A one-dimensional cluster A₃B₂ with contact forces

The real line holds three bosons A of mass 1 and two bosons B of mass 2. H = Σpᵢ²/2mᵢ + Σgᵢⱼδ(xᵢ − xⱼ) over ten pairs (ħ = 1), where g(AA) = −1, g(AB) = −4 and g(BB) = −3. Is A₃B₂ stable, and where is the bottom E of its spectrum?

Decimal bounds, including those on the margin of stability, are rounded outwards (lower ones down, upper ones up). Percentages come from the printed bounds.

A pair of reduced mass μ has the cusp exp(−κ|x|), with κ = −μg: κ(AA) = 1 × 1/2 = 1/2, κ(AB) = 4 × 2/3 = 8/3 and κ(BB) = 3 × 1 = 3. So A₂ is bound at −½ × 1/2 × 1 = −1/4, AB is bound at −½ × 8/3 × 4 = −16/3 and B₂ is bound at −½ × 3 × 3 = −9/2.

Hall–Post: the internal kinetic energy is the sum of the pairs' relative ones with weights (mᵢ + mⱼ)/7, and each weight divides that pair's energy. That gives E ≥ −3 × (1/4)/(2/7) − 6 × (16/3)/(3/7) − (9/2)/(4/7) = −511/6 ≥ −85.1667.

Barta: E is at least the least Hψ/ψ of any positive ψ. The product ψ of the ten cusps cancels every δ, and decays in each gap at the rate a = Σκ of the pairs spanning it. With vᵢ = −∂ᵢ ln ψ/mᵢ, the six orderings up to reflection have
ordering | a | v | Hψ/ψ = −Σ½mv² | probability, rounded to sum to 1
AAABB | 19/3, 35/3, 16, 11 | −19/3, −16/3, −13/3, 5/2, 11/2 | −361/18 − 128/9 − 169/18 − 25/4 − 121/4 = −481/6 | 0.1343
AABAB | 19/3, 35/3, 12, 11 | −19/3, −16/3, −1/6, 1, 11/2 | −361/18 − 128/9 − 1/36 − 1/2 − 121/4 = −1171/18 | 0.1791
AABBA | 19/3, 35/3, 12, 19/3 | −19/3, −16/3, −1/6, 17/6, 19/3 | −361/18 − 128/9 − 1/36 − 289/36 − 361/18 = −1123/18 | 0.3111
ABAAB | 19/3, 12, 12, 11 | −19/3, −17/6, 0, 1, 11/2 | −361/18 − 289/36 − 1/2 − 121/4 = −353/6 | 0.1742
ABABA | 19/3, 12, 12, 19/3 | −19/3, −17/6, 0, 17/6, 19/3 | −361/18 − 289/36 − 289/36 − 361/18 = −337/6 | 0.1512
BAAAB | 11, 12, 12, 11 | −11/2, −1, 0, 1, 11/2 | −121/4 − 1/2 − 1/2 − 121/4 = −123/2 | 0.0501
The least value, in AAABB, proves E ≥ −481/6 ≥ −80.1667. The probabilities go as 1/Πa, halved for ABABA and BAAAB with no separate mirror image, and averaging with their unrounded values gives E ≤ −63.6499.

The v need not be a gradient. Squaring ∂ᵢ + mᵢvᵢ proves E ≥ −max Σ½mv² whenever the separation speeds of two neighbours, before and after their exchange, add up to at least −2g: 2 for AA, 8 for AB and 6 for BB. The optimum rounds to this, with v reversed and negated in mirror images.
ordering | v | Σ½mv²
AAABB | −5.72, −4.72, −3.72, 2.04, 5.04 | 63.9808
AABAB | −6.15, −5.15, −0.65, 1.59, 5.49 | 63.99915
AABBA | −6.27, −5.27, −0.31, 2.69, 6.79 | 63.92715
ABAAB | −6.56, −3.17, 0.33, 1.33, 5.61 | 63.9767
ABABA | −6.76, −3.04, 0, 3.04, 6.76 | 64.1808
BAAAB | −5.61, −1, 0, 1, 5.61 | 63.9442
In AABBA, for instance, AA has 2 × 1 = 2, AB has 4.96 + 3.04 = 8 with ABABA, BB has 2 × 3 = 6 and BA has 4.1 + 3.9 = 8 with AABAB. Hence E ≥ −64.1808.

For an upper bound, let the rate in a gap depend freely on the two groups that it separates: a = 6.4 for A–A₂B₂, 10.9 for B–A₃B, 11.5 for A₂–AB₂, 12.3 for AB–A₂B and 15.2 for B₂–A₃.
ordering | probability | v | Σ½mv² | contacts Σga
AAABB | 0.1467 | −6.4, −5.1, −3.7, 2.15, 5.45 | 74.66 | −6.4 − 11.5 − 60.8 − 32.7 = −111.4
AABAB | 0.1812 | −6.4, −5.1, −0.4, 1.4, 5.45 | 64.33 | −6.4 − 46 − 49.2 − 43.6 = −145.2
AABBA | 0.3087 | −6.4, −5.1, −0.4, 2.95, 6.4 | 62.83 | −6.4 − 46 − 36.9 − 25.6 = −114.9
ABAAB | 0.1694 | −6.4, −2.95, 0, 1.4, 5.45 | 59.87 | −25.6 − 49.2 − 12.3 − 43.6 = −130.7
ABABA | 0.1443 | −6.4, −2.95, 0, 2.95, 6.4 | 58.37 | −25.6 − 49.2 − 49.2 − 25.6 = −149.6
BAAAB | 0.0497 | −5.45, −1.4, 0, 1.4, 5.45 | 61.37 | −43.6 − 12.3 − 12.3 − 43.6 = −111.8
The unrounded entries give E ≤ −63.7923, and sums of 3, 8 and 24 such functions, with identical particles told apart and then symmetrized, give −63.8279, −63.8721 and −63.8848 (5.6 s).

Against E ≤ −63.8848, relative gaps are 33% for Hall–Post, 25% for Barta and 0.17% for the unrounded v, whose bound is −63.9928 (20 ms). Uncertified, the optimum's multipliers (and the trial state) give probability 0.301 (0.303) to AABBA, 0.186 (0.186) to AABAB and 0.163 (0.167) to ABAAB, the trial state's three likeliest orderings, while ⟨δ⟩ is 2.98 (3.01) for AA, 4.29 (4.28) for AB and 5.34 (5.37) for BB.

The same bound on the fragments gives thresholds of at least −40.2301 for A + A₂B₂, at least −21.8474 for B + A₃B, at least −20.6555 for A₂ + AB₂, at least −17.8763 for AB + A₂B and −11/2 for B₂ + A₃. So A₃B₂ is stable, by at least 23.6547, or about 37% of |E|.